The Hartree–Fock weight in CaCl, from energy moments

CaCl has a bond of 2.45 Å, with z pointing from Ca to Cl. Ĥ is the Coulomb Hamiltonian of 9 electrons (28 more are frozen) in 8 orbitals: 9σ² 10σ² 4π⁴ 11σ¹ of Hartree–Fock (ROHF) in cc-pVTZ, and the 3 virtual combinations closest to the ANO-RCC-MB space. Its rounded integrals define a finite-basis problem, not the continuum one. Energies are in mEh, with totals counted from E(ROHF) = −1136.378 Eh. The spin-averaged Fock levels are 9σ −1001 (90% on Cl), 10σ −436 (96% on Cl), 4π −412 (98% on Cl), 11σ −101 (99% on Ca), 5π 60 (98% on Ca) and 12σ 146 (90% on Ca). Percentages are uncertified weights of orbitals on atoms and, below, of vectors in excitations i → a of the ROHF determinant (only the largest are listed).

ψ is the lowest of 616 ²A₁ states (in C₂v), with energy E₀. Bound w = |⟨Φ|ψ⟩|², for the ROHF determinant Φ, from its Lanczos coefficients a_k (diagonal) and b_k, which encode its energy moments, and a sharp floor under the second level. Bounds are rounded outwards. Widths are taken from the printed bounds; other table entries, intermediate steps and diagnostics use unrounded values.

As exceptions, (V/D)², the share of the variance and the share of the slack come from the printed numbers.

The second ²A₁ level (93% 11σ → 12σ), rounded down, is β = 190. A verified Cholesky factorization of Ĥ − β plus a rank-one term proves that only ψ lies below it (this step needs the whole matrix, and is not timed below). So w is Φ's whole weight below 190. These are the heaviest excitations in ψ, each with the norm V and mean energy D of its part of ĤΦ, and the first-order weight (V/D)² (all uncertified):
excitation | coupling V | energy D | (V/D)² | weight in ψ
4π 11σ → 5π 12σ | 14 | 421 | 0.0011 | 0.0012
4π² → 5π² | 19 | 949 | 0.00040 | 0.00050
4π → 5π | 3 | 335 | 8.0×10⁻⁵ | 0.00046
10σ 4π → 5π 12σ | 15 | 907 | 0.00027 | 0.00038
10σ 11σ → 5π² | 7 | 441 | 0.00025 | 0.00033

Their V² make up 36% of the variance, b₁² = 48.16². With a₁ = 0, Cantelli's inequality gives w ≥ 190²/(190² + 48.16²) ≈ 0.939. Next, a₂ = 1248.13, so the Ritz values are 624.065 ∓ √(624.065² + 48.16²) = −1.86 and 1249.99. As E₀ is below the first, averaging (Ĥ − 1249.99)² in Φ gives w ≤ (48.16² + 1249.99²)/1251.85² ≈ 0.999 (Gauss). For the other side, the pivots of the Lanczos matrix minus β start from d₁ = −190, with d₂ = 1248.13 − 190 + 48.16²/190 = 1070.3. Closing the chain with a* = β + b₂²/d₂ = 190 + 595.70²/1070.3 = 521.6 makes β an eigenvalue, with the levels −4, 190 and 1583.7 (Gauss–Radau) and the lowest eigenvector (1, −0.0835, 0.0946). No spectrum with these moments has less weight below β (Chebyshev–Markov–Stieltjes), so w ≥ 1/(1 + 0.0835² + 0.0946²) ≈ 0.984.

Repeating this for 10 steps (2 ms to find a_k and b_k), the lowest levels also enclose E₀ (Lehmann, Ritz). The last column uses the uncertified w = 0.995823:
k | a_k | b_k | d_k | a* | E₀ ≥ | E₀ ≤ | w ≥ | w ≤ | width/(1 − w)
1 | 0 | 48 | −190 | 178 | −12.3 | 0 | 0.939 | 1 | 15
2 | 1248 | 596 | 1070 | 522 | −4.1 | −1.8 | 0.984 | 0.999 | 3.6
3 | 1526 | 770 | 1004 | 780 | −2.94 | −2.27 | 0.9920 | 0.9975 | 1.3
4 | 2083 | 1282 | 1303 | 1452 | −2.70 | −2.40 | 0.9939 | 0.9969 | 0.72
5 | 2918 | 1492 | 1466 | 1708 | −2.62 | −2.47 | 0.9947 | 0.9965 | 0.43
6 | 3650 | 1890 | 1942 | 2029 | −2.579 | −2.501 | 0.99518 | 0.99619 | 0.24
7 | 4285 | 2065 | 2256 | 2081 | −2.559 | −2.517 | 0.99543 | 0.99603 | 0.14
8 | 4967 | 2272 | 2887 | 1978 | −2.546 | −2.524 | 0.99561 | 0.99595 | 0.081
9 | 5164 | 2633 | 3186 | 2366 | −2.539 | −2.527 | 0.99572 | 0.99591 | 0.045
10 | 4327 | 2046 | 1961 | 2324 | −2.5356 | −2.5295 | 0.99576 | 0.99588 | 0.029

At k = 3, 70% of the slack is in the lower bound, whose spectrum puts 0.0066 at 190. The true second level has 0.00020, and the heaviest excited levels have 0.00020 at 191 (93% 11σ → 12σ), 0.0012 at 271 (87% 4π → 5π) and 0.00079 at 422 (82% 4π 11σ → 5π 12σ), uncertified. Lowering β to 94 or 36 would leave w ≥ 0.979 or 0.903. Knowing E₀ = −2.53 would give Eckart's w ≥ 190/192.53 ≈ 0.986, and Gordon's w ≤ 1/(1 + (2.53/48.16)²) ≈ 0.998, and then [0.9939, 0.9964] at k = 2, [0.99524, 0.99606] at k = 3 and [0.99554, 0.99593] at k = 4.

Varying Ca–Cl, with new orbitals each time:
Ca–Cl | b₁ | a₂ | b₂ | β | w ≥ (Cantelli) | w at k = 2 | w later | heaviest excitation
2.10 Å | 45 | 1247 | 597 | 176 | 0.938 | [0.984, 0.999] | [0.9941, 0.9972] at k = 4 | 0.15% 4π 11σ → 5π 12σ
2.45 Å | 48 | 1248 | 596 | 190 | 0.939 | [0.984, 0.999] | [0.9939, 0.9969] at k = 4 | 0.12% 4π 11σ → 5π 12σ
2.90 Å | 49 | 1124 | 569 | 173 | 0.924 | [0.978, 0.999] | [0.9923, 0.9961] at k = 4 | 0.094% 10σ 4π → 5π 12σ
3.30 Å | 47 | 996 | 548 | 134 | 0.891 | [0.966, 0.998] | [0.9908, 0.9947] at k = 5 | 0.15% 10σ² → 12σ²
3.90 Å | 37 | 858 | 522 | 89 | 0.851 | [0.948, 0.999] | [0.9890, 0.9939] at k = 6 | 0.19% 10σ² → 12σ²